The order of the levels of a power plus a logarithm

In the continuum in three dimensions, H = −∇² + V(r) (ħ = 1, mass ½), with V(r) = r² + ln r. A level's label starts with its number of radial nodes plus one. In what order do the lowest levels come, and how short a proof does each step have?

Bounds are rounded outwards (lower ones down, upper ones up), and each staircase's heights away from the curve that it bounds, sometimes with an extra margin. Gaps between levels come from the printed numbers.

At a fixed energy ε, w = √r times the radial function obeys w″ = Qw in the variable ln r, with Q = (ℓ + ½)² + r²(V − ε). By Sturm's theorem its zeros count the sector's levels below ε, and raising Q can only remove zeros. So a staircase above Q can prove that one level is below ε, and a staircase below Q that the next is above. The table lists consecutive levels from a validated integration, with the running number of states, not counting spin. It then gives the uncertified kinetic energy, the gap to the next level, between the middles of their intervals and relative to the lower one's kinetic energy, a separating ε, and the fewest steps found for the two staircases, with at most 60 each and round radii.

level | E between | states | ⟨T⟩ | gap | ε | steps
1s | 2.971 and 2.972 | 1 | 1.77 | 133% | 4.1 | 7 + 3
1p | 5.324 and 5.325 | 4 | 2.76 | 73% | 6.3 | 8 + 10
2s | 7.335 and 7.336 | 5 | 3.76 | 5.2% | – | none found
1d | 7.532 and 7.533 | 10 | 3.76 | 53% | 8.5 | 8 + 10
2p | 9.536 and 9.537 | 13 | 4.76 | 3.0% | – | none found
1f | 9.679 and 9.680 | 20 | 4.76 | 39% | 10.2 | 13 + 15
3s | 11.543 and 11.544 | 21 | 5.75 | 2.4% | – | none found
2d | 11.682 and 11.683 | 26 | 5.76 | 1.9% | – | none found
1g | 11.793 and 11.794 | 35 | 5.76 | – | – | –

Two of these pairs of staircases are written out below. On a step of height ±k², let a be k times its length in ln r. Then y = w′/w becomes k(y + k tanh a)/(k + y tanh a) for +k², and k(y − k tan a)/(k + y tan a) for −k². A finite first step starts w at y = k, and the last step adds a zero if it's entered with y < −k. A wall is an infinitely high step, which starts w at zero or ends the count. Each row gives the radius where a step ends, its height (proved in interval arithmetic), a, the new y and the zeros so far. The proof itself uses unrounded a and y.

For 1p < 6.3, Q = 2.25 − 6.3r² + r⁴ + r² ln r, and a staircase above Q must give at least one zero:
r | height | a | y | zeros
0.6 | 2.26 | – | 1.503 | 0
0.84 | −0.07 | 0.08902 | 0.9818 | 0
1.05 | −1.82 | 0.3010 | 0.4592 | 0
1.25 | −3.42 | 0.3224 | −0.1465 | 0
1.95 | −4.7 | 0.9641 | −3.623 | 0
2.35 | 2.68 | 0.3055 | −9.113 | 0
3.2 | 54.51 | 2.279 | 9.022 | 1
∞ | wall | – | – | 1

For 2s > 6.3, Q = 0.25 − 6.3r² + r⁴ + r² ln r, and a staircase below Q must give at most one zero:
r | height | a | y | zeros
0.11 | 0.14 | – | 0.3742 | 0
0.23 | −0.16 | 0.2950 | 0.1967 | 0
0.34 | −0.59 | 0.3002 | −0.03809 | 0
0.47 | −1.26 | 0.3635 | −0.4711 | 0
0.61 | −2.14 | 0.3814 | −1.215 | 0
0.83 | −3.75 | 0.5964 | −4.405 | 0
2.15 | −8.14 | 2.716 | −1.829 | 1
2.5 | −3.97 | 0.3005 | −3.418 | 1
2.9 | 5.66 | 0.3531 | −5.093 | 1
∞ | 26.94 | – | k ≈ 5.190 | 1

For 1f < 10.2, Q = 12.25 − 10.2r² + r⁴ + r² ln r, and a staircase above Q must give at least one zero:
r | height | a | y | zeros
0.9 | 12.3 | – | 3.507 | 0
1.15 | 4.6 | 0.5257 | 2.539 | 0
1.35 | 0.7 | 0.1342 | 1.887 | 0
1.5 | −2.4 | 0.1632 | 1.359 | 0
1.65 | −4.7 | 0.2066 | 0.7997 | 0
1.85 | −6.7 | 0.2961 | 0.009095 | 0
2.35 | −8.8 | 0.7097 | −2.532 | 0
2.55 | −5.7 | 0.1950 | −3.800 | 0
2.75 | 0.1 | 0.02388 | −5.318 | 0
3 | 11.4 | 0.2938 | −7.914 | 0
3.3 | 32.8 | 0.5459 | −16.20 | 0
4.1 | 147.1 | 2.633 | 13.03 | 1
∞ | wall | – | – | 1

For 3s > 10.2, Q = 0.25 − 10.2r² + r⁴ + r² ln r, and a staircase below Q must give at most two zeros:
r | height | a | y | zeros
0.105 | 0.1 | – | 0.3162 | 0
0.17 | −0.1 | 0.1524 | 0.2320 | 0
0.255 | −0.5 | 0.2867 | 0.02148 | 0
0.33 | −1 | 0.2578 | −0.2409 | 0
0.42 | −1.7 | 0.3144 | −0.7074 | 0
0.53 | −2.8 | 0.3893 | −1.686 | 0
0.7 | −4.7 | 0.6031 | −6.847 | 0
1.15 | −11.4 | 1.676 | 1.243 | 1
1.35 | −14.5 | 0.6106 | −1.157 | 1
1.55 | −17.5 | 0.5779 | −4.741 | 1
2.65 | −22.1 | 2.521 | −0.8033 | 2
3 | −15.3 | 0.4852 | −3.214 | 2
3.4 | −0.7 | 0.1047 | −5.537 | 2
4.3 | 30.1 | 1.288 | −6.195 | 2
∞ | 180.4 | – | k ≈ 13.43 | 2